A sum of squares for a p-wave superconductor on an infinite decorated chain of three sites per cell

The c are fermion operators, and n = c†c. The number of particles is free. H is the sum of h over all shifts of the site numbers by multiples of 3. Enclose the ground-state energy per cell, e₀, for
  h = n₁ − 2n₂ − 2n₃ + (c₂c₁ + c₃c₁ + c₆c₃ − 3c†₁c₂ − c†₁c₃ − c†₃c₆ + h.c.)

Bounds are rounded outwards (lower ones down, upper ones up). Percentages come from the rounded numbers as printed.

The aim is to write the energy as a constant plus squares A†A, whose means cannot be negative. H is unchanged by complex conjugation and shifts. Average the ground state over the group that these generate, and write ≃ between operators that then have equal means. Then h ≃ n₁ − 2n₂ − 2n₃ + 2c₂c₁ + 2c₃c₁ + 2c₆c₃ − 6c†₁c₂ − 2c†₁c₃ − 2c†₃c₆. Take
  A₁ = 6c₁ − 4c₂ − c₃ + c†₃
    A₁†A₁ = 1 + 36n₁ + 16n₂ + (6c₃c₁ − 4c₃c₂ − 24c†₁c₂ − 6c†₁c₃ + 4c†₂c₃ + h.c.) ≃ 1 + 36n₁ + 16n₂ + 12c₃c₁ − 8c₃c₂ − 48c†₁c₂ − 12c†₁c₃ + 8c†₂c₃
  A₂ = 2c₁ − 3c₂ − c₃ + 6c†₁ + 11c†₂ + c†₃
    A₂†A₂ = 158 − 32n₁ − 112n₂ + (40c₂c₁ + 8c₃c₁ + 8c₃c₂ − 72c†₁c₂ − 8c†₁c₃ − 8c†₂c₃ + h.c.) ≃ 158 − 32n₁ − 112n₂ + 80c₂c₁ + 16c₃c₁ + 16c₃c₂ − 144c†₁c₂ − 16c†₁c₃ − 16c†₂c₃
  A₃ = 4c₃ + 2c₄ − c₆ + 4c†₃ + 2c†₄ + 9c†₆
    A₃†A₃ = 101 − 80n₆ + (40c₆c₃ + 20c₆c₄ − 40c†₃c₆ − 20c†₄c₆ + h.c.) ≃ 101 − 80n₃ + 40c₃c₁ + 80c₆c₃ − 40c†₁c₃ − 80c†₃c₆
Let W = 2A₁†A₁ + A₂†A₂ + A₃†A₃, and compare it with the energy term by term:
operator | coefficient in W | in 40h
c†₁c₂ | 2·(−48) − 144 = −240 | −240
c†₁c₃ | 2·(−12) − 16 − 40 = −80 | −80
c†₃c₆ | −80 | −80
c₂c₁ | 80 | 80
c₃c₁ | 2·12 + 16 + 40 = 80 | 80
c₆c₃ | 80 | 80
n₁ | 2·36 − 32 = 40 | 40
n₂ | 2·16 − 112 = −80 | −80
n₃ | −80 | −80
c†₂c₃ | 2·8 − 16 = 0 | 0
c₃c₂ | 2·(−8) + 16 = 0 | 0
1 | 2 + 158 + 101 = 261 | 0
So 40h ≃ W − 261. As ⟨W⟩ ≥ 0, e₀ ≥ −6.525.

For an upper bound, take the product (unnormalized; a ket lists its sites' occupations, and its own creation operators stand in the order of those sites), repeated every six sites:
  2|10⟩ + 3|01⟩ on sites 1 and 2, with ⟨c†₁c₂⟩ = 6/13, ⟨c₂c₁⟩ = 0, ⟨n₁⟩ = 4/13, ⟨n₂⟩ = 9/13
  |1000⟩ + 2|0100⟩ + |1110⟩ + |1101⟩ − 4|1011⟩ − 7|0111⟩ on sites 4, 5, 6 and 9, with ⟨n₉⟩ = ⟨n₆⟩ = 11/12, ⟨c†₄c₅⟩ = 5/12, ⟨c†₄c₆⟩ = 7/72, ⟨c†₆c₉⟩ = 1/72, ⟨c₅c₄⟩ = 0, ⟨c₆c₄⟩ = −1/36, ⟨c₉c₆⟩ = −1/4, ⟨n₄⟩ = 19/72, ⟨n₅⟩ = 55/72
The blocks are created one after another. Between two of them, hopping and pairing have mean 0, and densities are independent. For two cells, this gives −6·(6/13) − 6·(5/12) − 2·(7/72) − 2·(1/72) = −1285/234 from the hopping, 2·(−1/36) + 2·(−1/4) = −5/9 from the pairing and 4/13 − 2·(9/13) − 4·(11/12) + 19/72 − 2·(55/72) = −5623/936 from the site terms. So per cell ⟨h⟩ = −3761/624 ≤ −6.0272.

Hence −6.525 ≤ e₀ ≤ −6.0272, a gap of 16% of the energy that the trial state gains by hopping and pairing (3.024 per cell). A ring of 12 sites gives −6.228 (uncertified).